Where are the electrons of Ag²³⁺?

Ag²³⁺ (chromium-like silver) has 24 electrons and a fixed nucleus, with H = Σᵢ(−½∇ᵢ² − 47/rᵢ) + W (continuum, nonrelativistic, atomic units), where W sums 1/rᵢⱼ over 276 pairs. Let n count the electrons within R of the nucleus. Bound ⟨n⟩ in an exact ground state, of energy E, for R = 0.045, 0.18, 0.24 and 0.54 bohr.

Bounds are rounded outwards (lower ones down, upper ones up). The gap and percentages come from the printed numbers.

The Hartree–Fock determinant [Ar] 3d⁶ ⁵D gives E ≤ −4907. So for any number t, a lower bound L on H + tn gives, in the ground state, t⟨n⟩ ≥ L − E ≥ L + 4907. Smearing the 24 electrons to Gaussians of width s lowers their repulsion, and their difference from a screening charge (charges q shaped like exp(−r²/a²)) has a positive Coulomb energy. Dropping that square gives Onsager's inequality W ≥ Σᵢu(rᵢ) − D, with u(r) = maxₛ[Σq erf(r/√(a² + s²))/r − 1/(√(2π)s)] and D = ΣΣqq′/√(π(a² + a′²)). That leaves independent electrons, whose lowest levels we add up. At t = 0, (q, a) = (1.9, 0.034), (6.9, 0.1), (15.1, 0.3) gives D ≤ 1154.57 (the unrounded sum of self-energies near 42.4, 190, 303 and cross terms near 140, 107, 372). At a few radii, with one term for each Gaussian and the smeared electron's self-energy last, adding the terms as rounded:

r | best s | u(r) | screened charge 47 − ru
0.02 | 0.023 | 48 + 75 + 57 − 17 = 163 | 43.7
0.05 | 0.032 | 33.1 + 68.9 + 56.0 − 12.5 = 145.5 | 39.7
0.1 | 0.048 | 18.7 + 55.0 + 54.1 − 8.3 = 119.5 | 35.1
0.2 | 0.082 | 9.5 + 33.5 + 48.1 − 4.9 = 86.2 | 29.8
0.5 | 0.19 | 3.80 + 13.79 + 28.80 − 2.10 = 44.29 | 24.9
1 | 0.45 | 1.90 + 6.89 + 14.97 − 0.89 = 22.87 | 24.1

Lower bounds on the filled levels of −½∇² − 47/r + u are 1s² −949.03, 2s² −166.77, 2p⁶ −158.63, 3s² −53.65, 3p⁶ −50.34, 3d⁶ −44.32, so E ≥ −3858.64 − 1154.57 ≥ −5014. That gap, 107 or 2.2% of the upper bound's size, gets divided by t, so t can't be small, while a large t distorts the atom.

The term tn is a barrier of radius R for t > 0, which bounds the count from below, and a well for t < 0, which bounds it from above. The screening is refitted each time. The table has the best t tried from a round series, and, if that gives information, a smaller and a larger one.

R | t | L | count
0.045 | 200 | −4623 | ≥ 1.4
0.045 | 500 | −4104 | ≥ 1.6
0.045 | 1000 | −3478 | ≥ 1.4
0.045 | −200 | −5444 | ≤ 2.7
0.045 | −500 | −6183 | ≤ 2.6
0.045 | −1000 | −7803 | ≤ 2.9
0.18 | 50 | −4520 | ≥ 7.7
0.18 | 100 | −4075 | ≥ 8.3
0.18 | 200 | −3488 | ≥ 7.0
0.18 | −30 | −5336 | ≤ 14.3
0.18 | −70 | −5817 | ≤ 13.0
0.18 | −150 | −7015 | ≤ 14.1
0.24 | 50 | −4418 | ≥ 9.7
0.24 | 100 | −3892 | ≥ 10.1
0.24 | 200 | −3164 | ≥ 8.7
0.24 | −20 | −5287 | ≤ 19.0
0.24 | −50 | −5760 | ≤ 17.1
0.24 | −100 | −6692 | ≤ 17.9
0.54 | 15 | −4674 | ≥ 15.5
0.54 | 30 | −4364 | ≥ 18.1
0.54 | 70 | −3831 | ≥ 15.3
0.54 | −700 | −21763 | ≤ 24.1 (no information)

For the barrier of height 100 and radius 0.24, (q, a) = (1.8, 0.033), (5.8, 0.098), (16.2, 0.37) gives D ≤ 938.58 and, per electron, the lower bounds 1s² −868.29, 2s² −89.94, 2p⁶ −79.28, 3s² −46.22, 3p⁶ −42.90, 3d⁶ −35.12, so H + tn ≥ −2952.70 − 938.58 ≥ −3892. Hence ⟨n⟩ ≥ (−3892 + 4907)/100 ≥ 10.1. Keeping the screening of t = 0 would give only 9.9.

For the well of depth 50 and radius 0.24, (q, a) = (2.1, 0.034), (9.3, 0.12), (12.5, 0.24) gives D ≤ 1386.76 and, per electron, the lower bounds 1s² −982.29, 2s² −201.68, 2p⁶ −193.55, 3d¹⁰ −61.34, 3s² −57.79, 3p² −57.19, so H + tn ≥ −4372.60 − 1386.76 ≥ −5760. Hence ⟨n⟩ ≤ (−5760 + 4907)/(−50) ≤ 17.1. Keeping the screening of t = 0 would give only 17.6.

Taking the best rows, and that the count lies between 0 and 24:

R | subshells with ⟨r⟩ < R | determinant's count | certified count | enclosed charge 47 − ⟨n⟩
0.045 | 1s | 2.0 | 1.6 to 2.6 | 44.4 to 45.4
0.18 | 1s 2s 2p | 10.2 | 8.3 to 13.0 | 34.0 to 38.7
0.24 | 1s 2s 2p | 12.8 | 10.1 to 17.1 | 29.9 to 36.9
0.54 | 1s 2s 2p 3s 3p 3d | 23.0 | 18.1 to 24.0 | 23.0 to 28.9

The intervals span 50%, 46%, 55% and 26% of the determinant's counts. On average at most 5.9 electrons lie beyond 0.54 bohr.